A two-electron CdSe quantum dot in a magnetic field

Two electrons move in a continuous plane with ħω₀ = 3 meV of parabolic confinement and a perpendicular field of 2 T. CdSe is modelled by one band with m* = 0.13, dielectric constant 9.5 and |g*| = 0.7, taking 1 hartree = 27211.4 meV and μ_B = 0.057884 meV/T as exact. Is the ground state a singlet or a triplet?

Bounds on ε, on energies and on the fields at which levels change order are rounded outwards (lower ones down, upper ones up). Percentages come from the printed bounds.

In meV, ½ħω_c = 0.057884 × 2/0.13 = 0.890523, ħω = √(3² + 0.890523²) = 3.12938, and the effective hartree is 27211.4 × 0.13/9.5² = 39.1965. So the relative motion is p² + r²/4 + λ/r with λ = √(39.1965/3.12938) = 3.53911. If λ/r raises its lowest level of angular momentum m by ε, the energy is 3.12938(2 + m + ε) − 0.890523m, less 0.7 × 0.057884 × 2 = 0.081038 for the triplets of odd m. Only m ≥ 0 can win.

In the free state, Bazley gives ε ≥ min(λ/⟨r⟩, 2), and first order ε ≤ λ⟨r⟩/(2m + 1). The tangent 1/r ≥ 3/2a − r²/2a³ leaves an oscillator.
m | ⟨r⟩ | Bazley | a | tangent | first order
0 | √(π/2) | 2.000 | 2.1 | 2.5279 + 1(√0.2357 − 1), so 2.013 | 4.436
1 | (3/2)√(π/2) | 1.882 | 2.4 | 2.2119 + 2(√0.4880 − 1), so 1.609 | 2.218
2 | (15/8)√(π/2) | 1.506 | 2.7 | 1.9662 + 3(√0.6404 − 1), so 1.366 | 1.664

Now let f be that state times n powers of r. Rayleigh–Ritz gives upper bounds, and the inner projection λ/r ≥ λ|g⟩⟨g|r|g⟩⁻¹⟨g|, on the functions g = (free Hamiltonian − energy)f, gives lower ones.
m | at λ = 0 | simple bounds | n = 8
0 | 6.259 | [12.558, 20.141] | [14.42702, 14.42703]
1 | 8.417 | [14.306, 15.358] | [14.37841, 14.37842]
2 | 10.736 | [15.449, 15.944] | [15.56182, 15.56183]
The tangent at a = 3 puts m = 3 above 16.666 even with the Zeeman term, and rises by about 1.8 for each further m. So the ground state is the m = 1 triplet, with the m = 0 singlet 0.04860 to 0.04862 meV higher. Of the listed m, the simple bounds would leave m = 0 and 1 open.

The first five m have these energies at other fields, where a higher m may lie lower.
B (T) | ħω | λ | m = 0 | m = 1 | m = 2 | m = 3 | m = 4
0 | √(9 + 0²) = 3.000 | 3.615 | [13.949, 13.950] | [14.821, 14.822] | [16.717, 16.718] | [19.048, 19.049] | [21.595, 21.596]
0.5 | √(9 + 0.2226²) = 3.008 | 3.610 | [13.979, 13.980] | [14.612, 14.613] | [16.312, 16.313] | [18.407, 18.408] | [20.759, 20.760]
1 | √(9 + 0.4453²) = 3.033 | 3.595 | [14.071, 14.072] | [14.470, 14.471] | [15.986, 15.987] | [17.860, 17.861] | [20.031, 20.032]
3 | √(9 + 1.336²) = 3.284 | 3.455 | [14.993, 14.994] | [14.520, 14.521] | [15.415, 15.416] | [16.535, 16.536] | [18.127, 18.128]
4 | √(9 + 1.781²) = 3.489 | 3.352 | [15.737, 15.738] | [14.860, 14.861] | [15.506, 15.507] | [16.319, 16.320] | [17.694, 17.695]
6 | √(9 + 2.672²) = 4.017 | 3.124 | [17.622, 17.623] | [15.992, 15.993] | [16.237, 16.238] | [16.541, 16.542] | [17.594, 17.595]

These selected pairs of levels provably change order:
m | n | between (T) | width/upper end | time
0 and 1 | 2 | 1.15 and 5.88 | 80% | 0.41 s
0 and 1 | 3 | 1.882 and 1.898 | 0.84% | 0.25 s
0 and 1 | 4 | 1.88886 and 1.88892 | 0.0032% | 0.24 s
0 and 1 | 6 | 1.88888 and 1.88889 | 0.00053% | 0.22 s
1 and 3 | 8 | 7.49972 and 7.49973 | 0.00013% | 0.29 s
1 and 2 | 8 | 7.54335 and 7.54336 | 0.00013% | 0.28 s